A one-dimensional cluster A₂B₂C with contact forces

The real line holds two bosons A of mass 2, two bosons B of mass 1 and a fixed centre C. H = Σpᵢ²/2mᵢ + Σgᵢⱼδ(xᵢ − xⱼ) over ten pairs (ħ = 1), where g(AA) = 1, g(AB) = −2, g(AC) = −1, g(BB) = 2 and g(BC) = −2. Is A₂B₂C stable, and where is the bottom E of its spectrum?

Decimal bounds, including those on the margin of stability, are rounded outwards (lower ones down, upper ones up). Percentages come from the printed bounds.

A pair of reduced mass μ has the cusp exp(−κ|x|), with κ = −μg: κ(AA) = −1 × 1 = −1, κ(AB) = 2 × 2/3 = 4/3, κ(AC) = 1 × 2 = 2, κ(BB) = −2 × 1/2 = −1 and κ(BC) = 2 × 1 = 2. So AB is bound at −½ × 4/3 × 2 = −4/3, AC is bound at −½ × 2 × 1 = −1 and BC is bound at −½ × 2 × 2 = −2.

Share each particle's kinetic energy equally among its attractive pairs (three for A, three for B), which then have reduced masses μ(AB) = 2, μ(AC) = 6 and μ(BC) = 3. Dropping the AA and BB repulsion leaves E ≥ −Σμg²/2 = −34.

Barta: E is at least the least Hψ/ψ of any positive ψ. The product ψ of the ten cusps cancels every δ, and decays in each gap at the rate a = Σκ of the pairs spanning it. With vᵢ = −∂ᵢ ln ψ/mᵢ, the 16 orderings up to reflection have
ordering | a | v | Hψ/ψ = −Σ½mv² | probability, rounded to sum to 1
AABBC | 11/3, 28/3, 23/3, 8 | −11/6, −17/6, 5/3, −1/3, 0 | −77/6 | 0.0209
AABCB | 11/3, 28/3, 23/3, 11/3 | −11/6, −17/6, 5/3, 0, 11/3 | −39/2 | 0.0455
AACBB | 11/3, 28/3, 28/3, 11/3 | −11/6, −17/6, 0, 17/3, 11/3 | −205/6 | 0.0373
ABABC | 11/3, 14/3, 23/3, 8 | −11/6, −1, −3/2, −1/3, 0 | −37/6 | 0.0417
ABACB | 11/3, 14/3, 23/3, 11/3 | −11/6, −1, −3/2, 0, 11/3 | −77/6 | 0.0910
ABBAC | 11/3, 14/3, 23/3, 8 | −11/6, −1, −3, −1/6, 0 | −151/18 | 0.0417
ABBCA | 11/3, 14/3, 23/3, 11/3 | −11/6, −1, −3, 0, 11/6 | −211/18 | 0.0910
ABCAB | 11/3, 14/3, 14/3, 11/3 | −11/6, −1, 0, 1/2, 11/3 | −65/6 | 0.1495
ABCBA | 11/3, 14/3, 14/3, 11/3 | −11/6, −1, 0, 1, 11/6 | −139/18 | 0.0748
ACABB | 11/3, 23/3, 28/3, 11/3 | −11/6, 0, −5/6, 17/3, 11/3 | −161/6 | 0.0455
ACBAB | 11/3, 23/3, 14/3, 11/3 | −11/6, 0, 3, 1/2, 11/3 | −89/6 | 0.0910
BAABC | 11/3, 14/3, 23/3, 8 | −11/3, −1/2, −3/2, −1/3, 0 | −167/18 | 0.0417
BAACB | 11/3, 14/3, 23/3, 11/3 | −11/3, −1/2, −3/2, 0, 11/3 | −287/18 | 0.0910
BABAC | 11/3, 14/3, 23/3, 8 | −11/3, −1/2, −3, −1/6, 0 | −23/2 | 0.0417
BACAB | 11/3, 14/3, 14/3, 11/3 | −11/3, −1/2, 0, 1/2, 11/3 | −251/18 | 0.0748
BBAAC | 11/3, 28/3, 23/3, 8 | −11/3, −17/3, 5/6, −1/6, 0 | −47/2 | 0.0209
The least value, in AACBB, proves E ≥ −205/6 ≥ −34.1667. The probabilities go as 1/Πa, halved for ABCBA and BACAB with no separate mirror image, and averaging with their unrounded values gives E ≤ −25645/1846 ≤ −13.8921.

The v need not be a gradient. Squaring ∂ᵢ + mᵢvᵢ proves E ≥ −max Σ½mv² whenever the separation speeds of two neighbours, before and after their exchange, add up to at least −2g: −2 for AA, 4 for AB, 2 for AC, −4 for BB and 4 for BC. The centre C keeps v = 0. The optimum rounds to this, with v reversed and negated in mirror images.
ordering | v | Σ½mv²
AABBC | −2.11, −3.11, 0.67, −1.33, 0 | 15.2331
AABCB | −1.86, −2.86, −0.06, 0, 2.67 | 15.20545
AACBB | −1.09, −2.09, 0, 3.94, 1.94 | 15.1998
ABABC | −3.12, −1.99, −1.77, −0.91, 0 | 15.2614
ABACB | −2.68, −2.16, −0.96, 0, 3.09 | 15.21085
ABBAC | −2.97, −1.31, −3.31, −0.17, 0 | 15.1859
ABBCA | −2.76, −0.81, −2.81, 0, 1.83 | 15.2426
ABCAB | −2.47, −1.75, 0, 1.04, 3.61 | 15.2298
ABCBA | −2.62, −1.19, 0, 1.19, 2.62 | 15.1449
ACABB | −1.35, 0, −0.09, 4.52, 2.52 | 15.221
ACBAB | −1.77, 0, 2.25, 1.64, 3.69 | 15.1618
BAABC | −4.1, −1.23, −2.23, −0.79, 0 | 15.20285
BAACB | −3.93, −0.45, −1.45, 0, 3.21 | 15.1795
BABAC | −4.08, −1.74, −2.79, −0.23, 0 | 15.29575
BACAB | −3.83, −0.55, 0, 0.55, 3.83 | 15.2739
BBAAC | −2.7, −4.7, 0.35, −0.65, 0 | 15.235
In ABCAB, for instance, AB has 0.72 + 3.28 = 4 with BACAB, BC has 1.75 + 2.25 = 4 with ACBAB, CA has 1.04 + 0.96 = 2 with ABACB and AB has 2.57 + 1.43 = 4 with ABCBA. Hence E ≥ −15.29575.

For an upper bound, let the rate in a gap depend freely on the two groups that it separates: a = 4.2 for A–AB₂C, 3.5 for B–A₂BC, 9.3 for C–A₂B₂, 9.1 for A₂–B₂C, 5.6 for AB–ABC, 8.2 for AC–AB₂, 8.1 for B₂–A₂C and 8.5 for BC–A₂B.
ordering | probability | v | Σ½mv² | contacts Σga
AABBC | 0.0203 | −2.1, −2.45, 0.6, −0.8, 0 | 10.91 | 4.2 − 18.2 + 17 − 18.6 = −15.6
AABCB | 0.0541 | −2.1, −2.45, 0.6, 0, 3.5 | 16.72 | 4.2 − 18.2 − 17 − 7 = −38
AACBB | 0.0567 | −2.1, −2.45, 0, 4.6, 3.5 | 27.12 | 4.2 − 9.1 − 16.2 + 7 = −14.1
ABABC | 0.0331 | −2.1, −1.4, −1.45, −0.8, 0 | 7.813 | −8.4 − 11.2 − 17 − 18.6 = −55.2
ABACB | 0.0879 | −2.1, −1.4, −1.45, 0, 3.5 | 13.62 | −8.4 − 11.2 − 8.5 − 7 = −35.1
ABBAC | 0.0343 | −2.1, −1.4, −2.6, −0.55, 0 | 9.073 | −8.4 + 11.2 − 16.4 − 9.3 = −22.9
ABBCA | 0.0759 | −2.1, −1.4, −2.6, 0, 2.1 | 13.18 | −8.4 + 11.2 − 16.4 − 4.2 = −17.8
ABCAB | 0.1334 | −2.1, −1.4, 0, 1.05, 3.5 | 12.62 | −8.4 − 11.2 − 5.6 − 7 = −32.2
ABCBA | 0.0556 | −2.1, −1.4, 0, 1.4, 2.1 | 10.78 | −8.4 − 11.2 − 11.2 − 8.4 = −39.2
ACABB | 0.0630 | −2.1, 0, 0.05, 4.6, 3.5 | 21.12 | −4.2 − 8.2 − 16.2 + 7 = −21.6
ACBAB | 0.0911 | −2.1, 0, 2.6, 1.05, 3.5 | 15.02 | −4.2 − 16.4 − 11.2 − 7 = −38.8
BAABC | 0.0397 | −3.5, −1.05, −1.45, −0.8, 0 | 9.650 | −7 + 5.6 − 17 − 18.6 = −37
BAACB | 0.1054 | −3.5, −1.05, −1.45, 0, 3.5 | 15.46 | −7 + 5.6 − 8.5 − 7 = −16.9
BABAC | 0.0411 | −3.5, −1.05, −2.6, −0.55, 0 | 10.91 | −7 − 11.2 − 16.4 − 9.3 = −43.9
BACAB | 0.0800 | −3.5, −1.05, 0, 1.05, 3.5 | 14.46 | −7 − 5.6 − 5.6 − 7 = −25.2
BBAAC | 0.0284 | −3.5, −4.6, −0.05, −0.55, 0 | 17.01 | 7 − 16.2 + 8.2 − 9.3 = −10.3
The unrounded entries give E ≤ −14.4382, and sums of 3, 8 and 24 such functions, with identical particles told apart and then symmetrized, give −14.5274, −14.6575 and −14.7257 (3.2 s).

Against E ≤ −14.7257, relative gaps are 131% for shared kinetic energy, 132% for Barta and 3.3% for the unrounded v, whose bound is −15.2132 (30 ms). Dropping the AA repulsion lowers that to −16.938. Dropping the BB repulsion lowers that to −18.257. Uncertified, the optimum's multipliers (and the trial state) give probability 0.129 (0.137) to ABCAB, 0.106 (0.099) to BAACB and 0.094 (0.097) to ACBAB, the trial state's three likeliest orderings, while ⟨δ⟩ is 1.43 (1.55) for AA, 2.14 (2.06) for AB, 3.01 (3.10) for AC, 1.21 (1.26) for BB and 2.78 (2.72) for BC.

The same bound on the fragments gives thresholds of at least −9.2621 for B + A₂BC, at least −9.1720 for A + AB₂C, at least −7.4235 for AB + ABC, at least −4.6894 for BC + A₂B, at least −4.5012 for C + A₂B₂, at least −3.1436 for AC + AB₂, at least −2.7778 for A₂ + B₂C and at least −1.3889 for B₂ + A₂C. So A₂B₂C is stable, by at least 5.4636, or about 37% of |E|.